Confining the equilibrium size of ³A₂″ in two electrons on three charges 2/3 (equilateral triangle)

Two electrons move in the continuum around fixed point charges: X(1), X(2) and X(3) form an equilateral triangle of side R. In atomic units Ĥ = h₁ + h₂ + 1/r₁₂ + C/R, with h = −∇²/2 − (2/3)/r_X(1) − (2/3)/r_X(2) − (2/3)/r_X(3). Here C/R is the centres' exact repulsion, so C is 3·(4/9)/1 ≈ 1.333. The point group is D3h, with X(1) at (0.58, 0, 0)R, X(2) at (−0.29, 0.50, 0)R and X(3) at (−0.29, −0.50, 0)R. E(R) is the lowest level in ³A₂″ (transforming like z). Where is its minimum, with the shape held fixed?

Bounds are rounded outwards (lower ones down, upper ones up), C is rounded down in the bound for small R, and each chord's constant term comes from its rounded slope. Gaps and percentages come from the printed numbers, and the gaps are rounded up.

At each size, h is replaced by certified lower bounds on its levels, and 1/r₁₂ by the smaller (Q r₁₂ Q)⁻¹ on a set Q of orbital pairs. That is Bazley's lower bound on E, and it also gives a ρ below the next level. A normalized ψ of K correlated Gaussians gives the upper bound λ, with residual r = (Ĥ − λ)ψ. For a shift c that makes Ĥ + c positive, (Ĥ − E)(Ĥ − ρ)/(Ĥ + c) ≥ 0. This weighted form of Temple's inequality puts E within the gap μ(ρ + c)/(ρ − λ) of λ, for a certified μ ≥ ⟨r|(Ĥ + c)⁻¹|r⟩, rounded up far enough to cover the rounding of λ. An uncertified scan with a small basis locates the well and guides the choice of sizes. At R = 2.57, where ρ = −0.413 and c = 1.912:

K | λ | weighted gap
8 | −0.4504 | 0.00124·1.499/0.0374 ≤ 0.0497
16 | −0.45094 | 0.000208·1.499/0.03794 ≤ 0.00822
32 | −0.451021 | 2.36×10⁻⁵·1.499/0.038021 ≤ 0.000931
64 | −0.451029 | 3.22×10⁻⁶·1.499/0.038029 ≤ 0.000127
128 | −0.4510304 | 6.45×10⁻⁷·1.499/0.0380304 ≤ 0.0000255

The well's lowest upper bound is U = −0.4510304, at R = 2.57. Other sizes, each with its own c, can do with fewer Gaussians where they lie well above that:

R | Bazley | ρ | K | λ | weighted gap | best lower bound L | seconds
1.3 | −0.3179 | −0.279 | 8 | −0.3155 | 0.00203·2.576/0.0365 ≤ 0.1433 | −0.3179 | 15
2.15 | −0.4459 | −0.405 | 32 | −0.444213 | 1.68×10⁻⁵·1.685/0.039213 ≤ 0.000722 | −0.444935 | 18
2.45 | −0.4521 | −0.412 | 128 | −0.4505905 | 5.65×10⁻⁷·1.554/0.0385905 ≤ 0.0000228 | −0.4506133 | 72
2.53 | −0.4526 | −0.413 | 128 | −0.4509874 | 6.42×10⁻⁷·1.53/0.0379874 ≤ 0.0000259 | −0.4510133 | 77
2.57 | −0.4527 | −0.413 | 128 | −0.4510304 | 6.45×10⁻⁷·1.499/0.0380304 ≤ 0.0000255 | −0.4510559 | 80
2.61 | −0.4526 | −0.414 | 128 | −0.4509796 | 8.11×10⁻⁷·1.486/0.0369796 ≤ 0.0000326 | −0.4510122 | 86
2.7 | −0.4521 | −0.414 | 128 | −0.4505576 | 5.60×10⁻⁷·1.463/0.0365576 ≤ 0.0000225 | −0.4505801 | 94
3.1 | −0.4467 | −0.409 | 64 | −0.444923 | 2.89×10⁻⁶·1.371/0.035923 ≤ 0.000111 | −0.445034 | 30
5 | −0.3966 | −0.388 | 8 | −0.3950 | 0.00109·1.176/0.0070 ≤ 0.1832 | −0.3966 | 12
11 | −0.3281 | −0.329 | 8 | −0.316 | no bound | −0.3281 | 13

Scaling lengths by R turns R²Ĥ into a kinetic energy plus R times a fixed potential, so R²E is concave and lies above its chords. Between sizes a and b, R²(E − U) is therefore at least its own chord less |U|(R − a)(b − R). Give each size with L > U the reach w = R√((L − U)/|U|), rounded down. By Cauchy–Schwarz, E stays above U between two sizes whose reaches add up to more than the step between them:

R | L − U | w | w + next w, against the step
1.3 | 0.1331304 | 0.706 | 0.955 > 0.85
2.15 | 0.0060954 | 0.249 | 0.3235 > 0.3
2.45 | 0.0004171 | 0.0745 | 0.09 > 0.08
2.53 | 0.0000171 | 0.0155 | —
2.57 | −0.0000255 | no reach | —
2.61 | 0.0000182 | 0.0165 | 0.1018 > 0.09
2.7 | 0.0004503 | 0.0853 | 0.4423 > 0.4
3.1 | 0.0059964 | 0.357 | 2.087 > 1.9
5 | 0.0544304 | 1.73 | 7.47 > 6
11 | 0.1229304 | 5.74 | —

For small R, uniting the centres and dropping the electrons' repulsion (1s 2s, charge 2) gives E ≥ −2.5 + 1.3333/R, which is at least −0.28 up to R = 0.6. Its reach there is 0.369, and 1.075 > 0.7 joins it to R = 1.3. Over R ≤ 11, then, E is lowest between R = 2.53 and 2.61 (±1.6%), which proves a local minimum. The chords there, rounded down to R²E ≥ 2.9503302 − 2.3072021R and 3.0064213 − 2.3290274R, keep E above −0.451067 and −0.451066, so that minimum is in [−0.451067, −0.4510304]. Reaching R = 11 from there costs at least 0.1229304. The minimum is between 0.0065859 and 0.006623 below separated centres with one 1s electron on a charge 2/3 and one 1s electron on another charge 2/3 (−2/9 − 2/9 = −4/9), a depth known to ±0.28%. Other ways of breaking up, or of changing shape, may lie lower. Bazley's bounds alone first exceed U at R = 2.15 and 3.1, going outwards.